Pairing of 20 active protons in the orbits above ²⁰⁸Pb: quasi-spin bounds

Above a frozen core, the model keeps six levels (h9/2, f7/2, i13/2, f5/2, p3/2, p1/2) at ε = 0, 0.9, 1.6, 2.8, 3.1, 3.6 MeV, with room for Ω = 5, 4, 7, 3, 2, 1 time-reversed pairs. All 20 protons are paired (seniority 0). With p_j pairs in level j, and S₊ = Σ S_j₊ creating a pair in any state,
H = 1.8 p₂ + 3.2 p₃ + 5.6 p₄ + 6.2 p₅ + 7.2 p₆ − G S₊S₋, G = 0.08 MeV.
Bound the lowest energy E in this sector.

Bounds are rounded outwards (lower ones down, upper ones up), and the terms that go into them to the safe side. Gaps come from the printed numbers, unless stated otherwise.

The levels are quasi-spins 5/2, 2, 7/2, 3/2, 1, 1/2, with S_j₊S_j₋ = p_j(Ω_j − p_j + 1). The Fermi sea p = (5, 4, 1, 0, 0, 0) gives E ≤ 10.4 − 0.08·(5·1 + 4·1 + 1·7) = 9.12. The total quasi-spin is ≤ 11, so its Casimir gives S₊S₋ ≤ 10·13 = 130 and E ≥ 10.4 − 0.08·130 = 0. The state φ that attains 130 fills each level to 5/11, and has energy (5/11)·66 − 10.4 ≤ 19.600.

Schur complement. The state φ draws 10 of 22 places without replacement, so its energy variance is (10·12/21)·[307.44/22 − (66/22)²] ≤ 28.426. Orthogonal to φ the quasi-spin is ≤ 10, so S₊S₋ ≤ 9·12 and H ≥ 10.4 − 0.08·108 = 1.76. The lower root of (19.6 − E)(1.76 − E) = 28.426 gives E ≥ 0.288.

Cauchy–Schwarz. With weights w = 0.25, 0.27, 0.35, 0.07, 0.04, 0.02 of sum 1, S₊S₋ ≤ Σ S_j₊S_j₋/w_j, so H ≥ Σ f_j(p_j) with convex f_j:
f₁ = −(0.08/0.25) p(6 − p), increments −1.600, −0.960, −0.320, 0.320, 0.960
f₂ = 1.8 p − (0.08/0.27) p(5 − p), increments 0.615, 1.207, 1.800, 2.393
f₃ = 3.2 p − (0.08/0.35) p(8 − p), increments 1.600, 2.057, 2.514, 2.971, 3.429, 3.886, 4.343
f₄ = 5.6 p − (0.08/0.07) p(4 − p), increments 2.171, 4.457, 6.743
f₅ = 6.2 p − (0.08/0.04) p(3 − p), increments 2.200, 6.200
f₆ = 7.2 p − (0.08/0.02) p(2 − p), increments 3.200
The 10 smallest increments end at 2.057 (next: 2.171) and give p = (5, 3, 2, 0, 0, 0), so E ≥ −1.6 + 3.6222 + 3.6571 + 0 + 0 + 0 ≥ 5.679.

Two-level pieces. Write H as a sum of five pieces, each with one step of the spectrum and a share of G, so that E is at least the sum of their minima. With q pairs above level k, a piece is tridiagonal in q, for two quasi-spins that Perron–Frobenius makes maximal.
k | piece | quasi-spins | q | lowest ≥
1 | 1.8 q − 0.0144 S₊S₋ | 5/2, 17/2 | 5 to 10 | 7.9471
2 | 1.4 q − 0.0464 S₊S₋ | 9/2, 13/2 | 1 to 10 | −0.4399
3 | 2.4 q − 0.0176 S₊S₋ | 8, 3 | 0 to 6 | −1.2894
4 | 0.6 q − 0.0008 S₊S₋ | 19/2, 3/2 | 0 to 3 | −0.0804
5 | 1 q − 0.0008 S₊S₋ | 21/2, 1/2 | 0 to 1 | −0.0961
Piece 1 has diagonal (7.992, 9.648, 11.3616, 13.1328, 14.9616, 16.848) and off-diagonal −0.0144·(√360, √616, √720, √648, 20). Shifted by −7.9471, its pivots are 0.0449, 0.0383, 0.0816, 3.36, 6.97, 8.9 > 0.
Piece 4 has diagonal (−0.08, 0.5184, 1.12, 1.7248) and off-diagonal −0.0008·(√300, √396, √288). Shifted by 0.0804, its pivots are 0.000400, 0.119, 1.20, 1.8 > 0.
Piece 5 has diagonal (−0.096, 0.9056) and off-diagonal −0.0008·(√120). Shifted by 0.0961, its pivots are 0.000100, 0.23 > 0.
Summing all five, E ≥ 6.041.

Barta. No off-diagonal element of H is positive, so E is at least the least local energy Hψ/ψ of any ψ > 0. With the amplitude Π x_j^p_j on each placement of the 10 pairs, Hψ/ψ = Σ 2ε_j p_j − G[10 + (Σ p_j/x_j)(Σ (Ω_j − p_j) x_j)]. For x = 1, 0.7252, 0.2556, 0.1484, 0.1325, 0.1121, the five lowest of the 602 fillings p and the highest are
(0, 0, 7, 3, 0, 0): 39.2 − 0.08·(10 + 47.6022·8.2779) ≥ 6.876
(0, 0, 4, 3, 2, 1): 49.2 − 0.08·(10 + 59.8801·8.6676) ≥ 6.878
(0, 0, 7, 2, 1, 0): 39.8 − 0.08·(10 + 48.4109·8.2938) ≥ 6.879
(5, 0, 5, 0, 0, 0): 16 − 0.08·(10 + 24.5619·4.2343) ≥ 6.879
(0, 0, 7, 1, 2, 0): 40.4 − 0.08·(10 + 49.2195·8.3097) ≥ 6.880
(1, 4, 0, 2, 2, 1): 38 − 0.08·(10 + 44.0078·5.9376) ≥ 16.295
So E ≥ 6.876.

The projected BCS state (S₁₊ + 0.44 S₂₊ + 0.13 S₃₊ + 0.04 S₄₊ + 0.034 S₅₊ + 0.027 S₆₊)¹⁰|0⟩/10! has a squared norm of about 0.000522, the t¹⁰ coefficient of (1 + t)⁵ (1 + 0.1936 t)⁴ (1 + 0.0169 t)⁷ (1 + 0.0016 t)³ (1 + 0.001156 t)² (1 + 0.000729 t). It has ⟨p⟩ ≈ 4.82, 3.32, 1.73, 0.0826, 0.0400, 0.0127 and, from unrounded values, Σ 2ε_j⟨p_j⟩ ≤ 12.30084 and ⟨S₊S₋⟩ ≥ 52.61436, so E ≤ 12.30084 − 0.08·52.61436 ≤ 8.0917. Barta's least and greatest local energies Hψ/ψ for a converged ψ > 0 (602 components, 40 ms) give 8.0638 ≤ E ≤ 8.0639, with ⟨p⟩ ≈ 4.83, 3.36, 1.67, 0.0838, 0.0407, 0.0131. That upper bound is a gain of 1.0561 MeV on the sea, of which this projected state misses 2.6%.

The column G = 0.08 gives the gap from each lower bound above to 8.0639, as a share of that gain. The other two use their own gains, and retuned, unrounded bounds.
method | G = 0.02 | G = 0.08 | G = 0.32 | time
Casimir | 6124% | 764% | 76% | <1 ms
Schur | 8699% | 736% | 51% | <1 ms
Cauchy–Schwarz | 1714% | 226% | 56% | 0.1 s
two-level pieces | 458% | 192% | 10% | 0.2 s
Barta | 400% | 112% | 7.1% | 50 ms